Ground-state phase diagram of the hard-core lattice gas on the rectangular lattice

The infinite rectangular lattice consists of the integer points (x, y), with metric R² = x² + 2y². Each site has an occupation n = 0 or 1, and H = Σ V nᵢnⱼ − Σ μ nᵢ, counting each pair once, with couplings labelled by symmetry class. No two particles may form a pair of class 1.

class | R² | example | pairs per site
1 | 1 | (0,0) to (1,0) | 1
2 | 2 | (0,0) to (0,1) | 1
3 | 3 | (0,0) to (1,1) | 2

Bound the ground-state energy per site, E₀, for all real V₂, V₃ and μ.

With spatial averages θ = ⟨n⟩ and P = ⟨nᵢnⱼ⟩, the energy per site is E = −μθ + V₂P₂ + 2V₃P₃. An inequality that holds in every state of a small cluster can be averaged over all the cluster's symmetry images. That makes it a linear constraint on these moments in any configuration, periodic or not. Below, a, b, c, … are the values on a cluster's sites, in order, and brackets give the classes of their pairs.

On the right triangle a (0,0), b (1,0), c (0,1) [ab excluded; ac in class 2; bc in 3], the integer N = a+b−c has ⟨N⟩ = θ and ⟨N²⟩ = 3θ − 2P₂ − 2P₃, so N(N−1) ≥ 0 gives L₁ = θ − P₂ − P₃ ≥ 0.
On the rectangle a (0,0), b (1,0), c (0,1), d (1,1) [ab, cd excluded; ac, bd in 2; ad, bc in 3], N = a+b+c+d has ⟨N⟩ = 4θ and ⟨N²⟩ = 4θ + 4P₂ + 4P₃, so (N−1)(N−2) ≥ 0 gives L₂ = 1 − 4θ + 2P₂ + 2P₃ ≥ 0.

These, with the obvious P₂ ≥ 0 and P₃ ≥ 0, enclose a polytope with 4 vertices. As E is linear, its least value at a vertex bounds E₀ from below.

vertex | k with Lₖ = 0 | θ | P₂ | P₃ | E
I | 1 | 0 | 0 | 0 | 0
II | 1, 2 | 1/2 | 1/2 | 0 | (V₂ − μ)/2
III | 1, 2 | 1/2 | 0 | 1/2 | (2V₃ − μ)/2
IV | 2 | 1/4 | 0 | 0 | −μ/4

Periodic structures realize these:
I: the empty lattice.
II: particles only where x ≡ 0 mod 2 (2-site cell).
III: particles only where x + y ≡ 0 mod 2 (2-site cell).
IV: particles only where 2x + y ≡ 0 mod 4 (4-site cell).

As all 4 are realized, the bound is always exact. A realized vertex is a ground state wherever no adjacent vertex (in brackets) is lower:
I: V₂ ≥ μ (II), 2V₃ ≥ μ (III), μ ≤ 0 (IV).
II: μ ≥ V₂ (I), 2V₃ ≥ V₂ (III), μ ≥ 2V₂ (IV).
III: μ ≥ 2V₃ (I), V₂ ≥ 2V₃ (II), μ ≥ 4V₃ (IV).
IV: μ ≥ 0 (I), 2V₂ ≥ μ (II), 4V₃ ≥ μ (III).

The last table starts from the box in which each moment has its own range, and admits the Lₖ by cluster size. It counts the region's vertices and those that a structure realizes. The searches whose results were kept took under 0.01 s, with candidate clusters and inequalities already listed.

inequalities | vertices | realized | relative volume
none | 8 | 1 | 96.0
up to 3 sites | 4 | 1 | 16.0
up to 4 sites | 4 | 4 | 1.00